One electron on the bare nuclei of C₂H₂O (SMILES C#CO)

The 5 nuclei of C₂H₂O are fixed by this idealized Z-matrix, in bohr and degrees:
C1
C2 C1 2.25
O3 C2 2.5 C1 180
H4 C1 2 C2 180
H5 O3 1.85 C2 110
One nonrelativistic electron in ℝ³ has H = −½Δ − Σ Zᵢ/rᵢ in atomic units. We enclose the deepest levels of this ion, C₂H₂O²¹⁺.

Bounds are rounded outwards (lower ones down, upper ones up). Percentages come from the printed numbers.

Near a nucleus Z, the other 4 attract by Φ + U₁ + U₂ + …, where the multipole Uₗ has the angular mean square (Mₗrˡ)²/(2l+1), so M₁ is the field. Its 1s level should be near e = −Z²/2 − Φ. Distances are shown rounded, but all sums use them unrounded.
C1: Φ = 6/2.25 + 8/4.75 + 1/2 + 1/5.66 ≈ 5.028, so e ≈ −23.028. The fields, 1.2 from C2, 0.35 from O3, 0.25 from H4 and 0.031 from H5, combine to M₁ = 1.32; M₂ = 0.731 and M₃ = 0.188.
C2: Φ = 6/2.25 + 8/2.5 + 1/4.25 + 1/3.58 ≈ 6.381, so e ≈ −24.381. The fields, 1.3 from O3, 1.2 from C1, 0.078 from H5 and 0.055 from H4, combine to M₁ = 0.114; M₂ = 1.07 and M₃ = 0.031.
O3: Φ = 6/4.75 + 6/2.5 + 1/6.75 + 1/1.85 ≈ 4.352, so e ≈ −36.352. The fields, 0.96 from C2, 0.29 from H5, 0.27 from C1 and 0.022 from H4, combine to M₁ = 1.18; M₂ = 0.419 and M₃ = 0.216.

Cutting space into disjoint balls and their exterior, with Neumann conditions, lowers every level. For a nucleus alone in a ball of radius d, the slopes of hydrogen's regular s and p solutions at Zd give floors, in units of Z²: O (d = 1.1) has its first two levels above −0.501×64 and −0.151×64; C (d = 0.9) has its first two levels above −0.504×36 and −0.183×36; H (d = 0.6) has no level under −2.557. In O3's ball the others attract by at most Σ Z/(distance − 1.1) ≈ 6/3.65 + 6/1.4 + 1/5.65 + 1/0.75, which rounds up to 7.5. The exterior's potential is harmonic, so it is lowest on some ball's surface. For each ball, here are that attraction, the floors under its first two levels, and the floor under the potential on its surface.
ball | others | first | second | surface
C1 | 7.7 | −25.9 | −14.3 | −14.4
C2 | 10.2 | −28.4 | −16.8 | −16.9
O3 | 7.5 | −39.6 | −17.2 | −14.8
H5 (the worst H) | 9.8 | −12.4 | – | −11.5
So at most 3 levels lie under ρ = −17.2, set by O3's second level, and the ground energy is at least −39.6, against −242 for the united atom.

With that count, Temple's lower bound lies about σ²/(−17.2 − e) under the energy of a trial function with variance σ². A plain 1s has σ² ≈ M₁²/Z² + 9M₂²/2Z⁴ + 45M₃²/Z⁶. The factor 1 + Σ Uₗ(1/(lZ²) + r/((l+1)Z)), over l ≤ L, cancels those multipoles and gains about 9M₁²/4Z⁴ + 15M₂²/2Z⁶ + 525M₃²/8Z⁸.
C1: σ² ≈ 1.32²/36 + 0.731²/288 + 0.188²/1037 ≈ 0.050, and with every remainder bounded it is at most 0.051, costing 0.051/5.83 = 0.0087. Polarizing gains 0.0030 + 8.6×10⁻⁵ + 1.4×10⁻⁶, and leaves σ² ≤ 0.0027, 0.00023, 0.00016 for L = 1, 2, 3.
C2: σ² ≈ 0.114²/36 + 1.07²/288 + 0.031²/1037 ≈ 0.0043, and with every remainder bounded it is at most 0.0045, costing 0.0045/7.18 = 0.00063. Polarizing gains 2.3×10⁻⁵ + 0.00018 + 3.8×10⁻⁸, and leaves σ² ≤ 0.0042, 4.6×10⁻⁵, 4.5×10⁻⁵ for L = 1, 2, 3.
O3: σ² ≈ 1.18²/64 + 0.419²/910 + 0.216²/5825 ≈ 0.022, and with every remainder bounded it is at most 0.023, costing 0.023/19.2 = 0.0012. Polarizing gains 0.00076 + 5.0×10⁻⁶ + 1.8×10⁻⁷, and leaves σ² ≤ 0.00025, 1.6×10⁻⁵, 5.7×10⁻⁶ for L = 1, 2, 3.

Lehmann's method treats the 3 functions together: if (H−λ)(H−ρ) is negative on the span of m of them, m levels lie between λ and ρ. Terms between sites are bounded by Cauchy–Schwarz. This and Ritz's upper bounds take 0.2 s of interval arithmetic. The table has each level's enclosure without polarization, its widths before rounding as L grows, and the best enclosure.
level | near | L=0 | widths at L=1, 2, 3 | best | width/Φ
1 | O3 | [−36.3530, −36.3518] | 1×10⁻⁵, 8×10⁻⁷, 3×10⁻⁷ | [−36.3526189, −36.3526186] | 7×10⁻⁶%
2 | C2 | [−24.38171, −24.38107] | 0.0006, 1×10⁻⁵, 1×10⁻⁵ | [−24.38130, −24.38128] | 0.0003%
3 | C1 | [−23.0365, −23.0276] | 0.0005, 5×10⁻⁵, 3×10⁻⁵ | [−23.03085, −23.03080] | 0.001%

The C levels spread over at least 1.35, from C2 up to C1. To more digits C1's e is in [−23.0276650, −23.0276649], so level 3 lies between 0.00313 and 0.00319 below it. The balls' −39.6 was 8.9% too low.